Lowest energy at 2/3 flux quantum per cell in an oblique lattice with plane group p1

A spinless charge in the infinite plane has H = (−i∇ − A)² + V, with

V = −0.1 C₁ − 0.05 C₂ + 0.05 C₃
C₁ = cos x
C₂ = sin y
C₃ = cos(x − y)

The coordinates are the phases bᵢ·r of the cell's reciprocal basis, so ∇² = ∂x² + 0.5∂x∂y + 2∂y², with energies in units of ħ²b₁²/2m. Reciprocal vectors G = (h, j) have integer entries, and |G|² = h² + 0.5hj + 2j². Lengths are in units of 1/b₁. The field B = curl A is uniform, and B times the cell's area is 2π × 2/3. Bound the bottom E₀ of the spectrum.

Bounds are rounded outwards (lower ones down, upper ones up) unless marked ≈, and the factors exp(−X/2) and √(1 − exp(−X)) below are rounded up. Percentages come from the printed numbers.

The cell's area is 4π²/√1.9375, so B ≈ 0.14768954, and without V the Landau levels are (2n + 1)B. Term by term V ≥ −(0.1×1 + 0.05×1 + 0.05×1) = −0.2, and subdividing the cell proves V ≥ v = −0.177. Hence E₀ ≥ B + v ≥ −0.0294. By the diamagnetic inequality, E₀ is also at least its value with no field, which plane waves put above −0.0062. To mix the two, let K = (−i∇ − A)² ≥ B and write H = 0.8K + (0.2K + V). The bracket is at least the bottom of −0.2∇² + V, which plane waves put above −0.0285. So E₀ ≥ 0.8B − 0.0285 ≥ 0.0896, better than either.

Let P project on the lowest Landau level. It turns a wave exp(iG·r) into exp(−X/2) times a unitary, with X = |G|²/2B. These are the waves of V and V²:

wave | G² | sum of coefficients' sizes ≤ | X | exp(−X/2) ≤
C₁ | 1 | 1 | 3.385 | 0.185
C₂ | 2 | 1 | 6.77 | 0.034
C₃ | 2.5 | 1 | 8.46 | 0.015
C₄ = sin x | 1 | 1 | 3.385 | 0.185
C₅ = cos y | 2 | 1 | 6.77 | 0.034
C₆ = sin(x − y) | 2.5 | 1 | 8.46 | 0.015
C₇ = sin(x + y) | 3.5 | 1 | 11.8 | 0.003
C₈ = cos 2x | 4 | 1 | 13.5 | 0.002
C₉ = cos(2x − y) | 5 | 1 | 16.9 | 0.001
C₁₀ = sin(x − 2y) | 8 | 1 | 27.1 | 0.001
C₁₁ = cos 2y | 8 | 1 | 27.1 | 0.001
C₁₂ = cos(2x − 2y) | 10 | 1 | 33.9 | 0.001

So ‖PVP‖ ≤ 0.1×0.185 + 0.05×0.034 + 0.05×0.015 = 0.02095. Each wave leaks out of the level with amplitude √(1 − exp(−X)), so the squared coupling to higher levels is at most (0.1×0.983 + 0.05×1 + 0.05×1)² ≤ 0.03933. It's also at most ‖PV²P‖, and
V² = 0.0075 − 0.0025 C₄ − 0.005 C₅ − 0.005 C₆ + 0.005 C₇ + 0.005 C₈ − 0.005 C₉ + 0.0025 C₁₀ − 0.00125 C₁₁ + 0.00125 C₁₂
makes that at most 0.0075 + 0.0025×0.185 + 0.005×0.034 + 0.005×0.015 + 0.005×0.003 + 0.005×0.002 + 0.005×0.001 + 0.0025×0.001 + 0.00125×0.001 + 0.00125×0.001 ≤ 0.00825. The two blocks of H are at least B − 0.02095 ≥ 0.12673 and 3B + v ≥ 0.26606. The 2×2 matrix with that diagonal and squared coupling 0.00825 gives E₀ ≥ 0.0819, which is no improvement. From above, the level's Gaussian state damps each wave by exp(−X). Centred at (0, 1/2)π, where C₁ ≈ 1.00, C₂ ≈ 1.00 and C₃ ≈ 0, it gives E₀ ≤ 0.1443.

The unitaries for (1, 0) and (0, 1) commute up to exp(±2πi × 3/2), so they reduce to 2×2 clock and shift matrices, times phases exp(iθ₁) and exp(iθ₂). Now let P keep N levels. At each θ, Ritz's method gives an upper bound. Any E < (2N + 1)B + v is a lower one if no eigenvalue falls below it on subtracting [PV²P − (PVP)²]/[(2N + 1)B + v − E] (Schur). The best state's energy is stationary in θ, so a grid of half-spacing δ misses it by at most ½Σ|V(G)|(|h| + |j|)²δ² ≈ 0.175δ², an allowance that the lower bounds include.

N | (2N + 1)B + v | E₀ ≥ | E₀ ≤ | width/(B − E₀) | allowance for θ | time
1 | 0.27 | 0.0884 | 0.1293 | 165% | 0.00015 | 0.5 s
2 | 0.56 | 0.1130 | 0.1292 | 65% | 0.00015 | 0.6 s
4 | 1.15 | 0.1210 | 0.1259 | 20% | 1.6×10⁻⁵ | 2.1 s
8 | 2.33 | 0.12271 | 0.12335 | 2.6% | 1.6×10⁻⁵ | 2.4 s
32 | 9.42 | 0.1228650 | 0.1228669 | 0.0077% | 1.8×10⁻⁶ | 17 s

So 0.1228650 ≤ E₀ ≤ 0.1228669, and the lattice lowers the energy by between 0.0248226 and 0.0248246. The lowest level's upper bound alone finds 74% of the proved 0.0248226. At other fields:

flux quanta | B | E₀ | B − E₀
0 | 0 | [−0.0062, −0.0061] | [0.0061, 0.0062]
2/3 | 0.14768954 | [0.1228650, 0.1228669] | [0.0248226, 0.0248246]
1 | 0.22153 | [0.1795, 0.1797] | [0.0418, 0.0421]
2 | 0.44307 | [0.3815, 0.3816] | [0.0614, 0.0616]